A two-dimensional donor with Rashba coupling, in a Zeeman field

In effective atomic units, H = ½p² + 3(σ_xp_y − σ_yp_x) − σ_z − 1/r, with Pauli matrices σ. Enclose E, the lowest level with J_z = L_z + σ_z/2 = 1/2, in the 2D continuum.

Bounds, including intermediate ones, are rounded outwards (lower ones down, upper ones up), and each ε up to which W ≥ 0 is proved is rounded down. Gaps and percentages come from the printed numbers.

Without the attraction, H₀ has the lowest band ½p² − √((3p_y)² + (3p_x)² + 1²). At its minimum the spin makes an angle with the field whose cosine is 1/9, and the energy is E₀ = −3²/2 − 1²/18 = −41/9.

Absorbing the coupling into a matrix gauge field costs at most (9 + 9)/2, so the diamagnetic inequality gives E ≥ −2 − 9 − 1 = −12. Giving 0.2p² to the attraction puts its lowest level in this sector, n = 1/2, at −2/0.4. Then the band of H₀ − 0.2p² starts at −3²/1.2 − 0.6·1²/18 = −113/15. Together, E ≥ −12.534. From above, the trial function e^(−λr) with n, m, spin = 1/2, 0, ↑ has ⟨H⟩ = 0.5λ² − 2λ − 1, and λ = 2 gives E ≤ −3.

To prove E ≥ ε, show that H − ε has no negative eigenvalue. For a share t of the kinetic energy, write H − ε = [t(p² + λ²)/2 − 1/r] + W. The bracket is diagonal in the Sturmians, which are Coulomb functions with the common exponent λ and ⟨1/r⟩ = 1. Its entries are tλn − 1, with n = radial nodes + |m| + ½, so only the first few are negative. If W ≥ 0, then W ≥ WP(PWP)⁻¹PW for any projector P (Aronszajn), and with P on a few Sturmians that leaves a finite matrix. For one function φ, with w = ⟨s, Wφ⟩ on each Sturmian s, the determinant changes sign, so that one negative eigenvalue is lifted, if ⟨φ, Wφ⟩ + Σw²/(tλn − 1) < 0. Sturmians left out of a table have w = 0.

Take t = 0.3, λ = 4.5 and ε = −9.6. Then the band of H₀ − 0.15p² starts at −3²/1.4 − 0.7·1²/18 ≥ −6.46747. That is at least ε + tλ²/2 = −6.5625, so W ≥ 0. For the single Sturmian φ with n, m, spin = 1/2, 0, ↑,
  Wφ = [1.575/r − 0.525 + 3(σ_xp_y − σ_yp_x) − σ_z]φ.
The table has each operator's element between s and φ at λ = 1. By scaling, w is their sum with the weights −0.525/4.5 ≈ −0.11667, 3 and −1/4.5 ≈ −0.22222, plus 1.575 for s = φ.
s (n, m, spin) | overlap | σ_xp_y − σ_yp_x | σ_z | w | tλn − 1 | w²/(tλn − 1)
1/2, 0, ↑ | 1/2 | 0 | 1/2 | 1.406 | −0.325 | −6.083
3/2, 0, ↑ | −1/2 | 0 | −1/2 | 0.1694 | 1.025 | 0.02800
3/2, 1, ↓ | 0 | √2/2 | 0 | 2.121 | 1.025 | 4.389
The last column and ⟨φ, Wφ⟩ = 1.406 add up to −0.26 < 0. That lifts the bracket's only negative entry, so E ≥ −9.6.

A mixture φ = Σ c·s does better, at t = 0.21, λ = 5 and ε = −8.6. Then the band of H₀ − 0.105p² starts at −3²/1.58 − 0.79·1²/18 ≥ −5.74010. That covers ε + tλ²/2 = −5.975. With ⟨X⟩ for ⟨s, Xφ⟩ at λ = 5,
  w = ⟨s, Wφ⟩ = 3.95·n·c − 3.9⟨1⟩ + 3⟨σ_xp_y − σ_yp_x⟩ − ⟨σ_z⟩.
s (n, m, spin) | c | ⟨1⟩ | ⟨σ_xp_y − σ_yp_x⟩ | ⟨σ_z⟩ | w | tλn − 1 | w²/(tλn − 1)
1/2, 0, ↑ | 15 | 1.70000 | −4.24264 | 1.70000 | 8.5671 | −0.475 | −154.52
3/2, 0, ↑ | −2 | −1.90000 | 1.22474 | −1.90000 | 1.1342 | 0.575 | 2.2372
3/2, 1, ↓ | −6 | −1.97321 | 11.3137 | 1.97321 | 4.1134 | 0.575 | 29.426
5/2, 0, ↑ | −1 | −0.100000 | 4.24264 | −0.100000 | 3.3429 | 1.625 | 6.8769
5/2, 1, ↓ | 1 | 1.5392 | −2.4495 | −1.5392 | −1.9372 | 1.625 | 2.3094
7/2, 0, ↑ | 0 | 0.300000 | −1.22474 | 0.300000 | −5.1442 | 2.675 | 9.8926
7/2, 1, ↓ | 0 | −0.282843 | −1.73205 | 0.282843 | −4.3759 | 2.675 | 7.1583
Here Σ cw = 96.28 and the last column sums to −96.62. Their total is negative, so E ≥ −8.6.

Now P takes all Sturmians with n ≤ N. The upper bound is Rayleigh–Ritz's in the same shells, with its own λ, and both are checked in interval arithmetic.
N | functions | λ | t | lower | upper | gap/binding | seconds, given λ
1/2 | 1 | 4.5 | 0.3 | −9.6 | −3.0 | 1.7 | 0.009
3/2 | 3 | 4 | 0.29 | −8.72 | −7.82 | 0.23 | 0.009
5/2 | 5 | 4 | 0.279 | −8.516 | −8.28 | 0.061 | 0.01
9/2 | 9 | 4 | 0.275 | −8.4482 | −8.4373 | 0.0028 | 0.01
13/2 | 13 | 4 | 0.274 | −8.44489 | −8.44440 | 1.3e-4 | 0.01
19/2 | 19 | 4 | 0.274 | −8.4447305 | −8.4447265 | 1.0e-6 | 0.01
27/2 | 27 | 4 | 0.27 | −8.4447292415 | −8.4447292346 | 1.8e-9 | 0.009
The binding energy obeys 3.8891736790 ≤ E₀ − E ≤ 3.8891736860, and relative gaps use its lower end. The earlier lower bounds fall short of the best upper one by 91% (diamagnetic inequality), 105% (shared kinetic energy), 30% (one-function projection) and 4.0% (mixture).

Perturbation theory from −2 adds −1 at first order, and −9 (|m| = 1) at second order. Its total, −12.00, is below the best lower bound by 91% of the binding energy.

At N = 13/2 and λ = 4, a small t leaves more Sturmians with tλn < 1, and a large t makes W ≥ 0 fail sooner:
t | 1/(tλ) | W ≥ 0 is proved up to ε = | lower
0.03 | 8.33 | −4.934 | none found
0.07 | 3.57 | −5.451 | −8.4491
0.2 | 1.25 | −7.270 | −8.44531
0.274 | 0.912 | −8.431 | −8.44489
0.54 | 0.463 | −14.129 | −14.13

The best Ritz function's moments (uncertified), with the first trial's in brackets, are ⟨1/r⟩ ≈ 5.73 (4.00), ⟨r⟩ ≈ 0.322 (0.500), ⟨σ_xp_y − σ_yp_x⟩ ≈ −3.52 (0) and ⟨σ_z⟩ ≈ 0.305 (1.00). The weights of abs(m) = 0 and 1 are 0.6526 and 0.3474.

Other levels, bounded the same way:
sector | level | lower | upper | level − E ≥ | ≤
J_z = −1/2 | 1 | −8.0285 | −8.0284 | 0.4162 | 0.4164
J_z = 3/2 | 1 | −5.8494 | −5.8493 | 2.5953 | 2.5955
J_z = −3/2 | 1 | −5.7813 | −5.7812 | 2.6634 | 2.6636

Varying a factor on the coupling:
factor | E₀ | binding at least | at most
0.3 | −1 | 2.4890 | 2.4891
0.7 | −2.318 | 3.3868 | 3.3869
1 | −41/9 | 3.8891 | 3.8892
1.4 | −8.848 | 4.5415 | 4.5417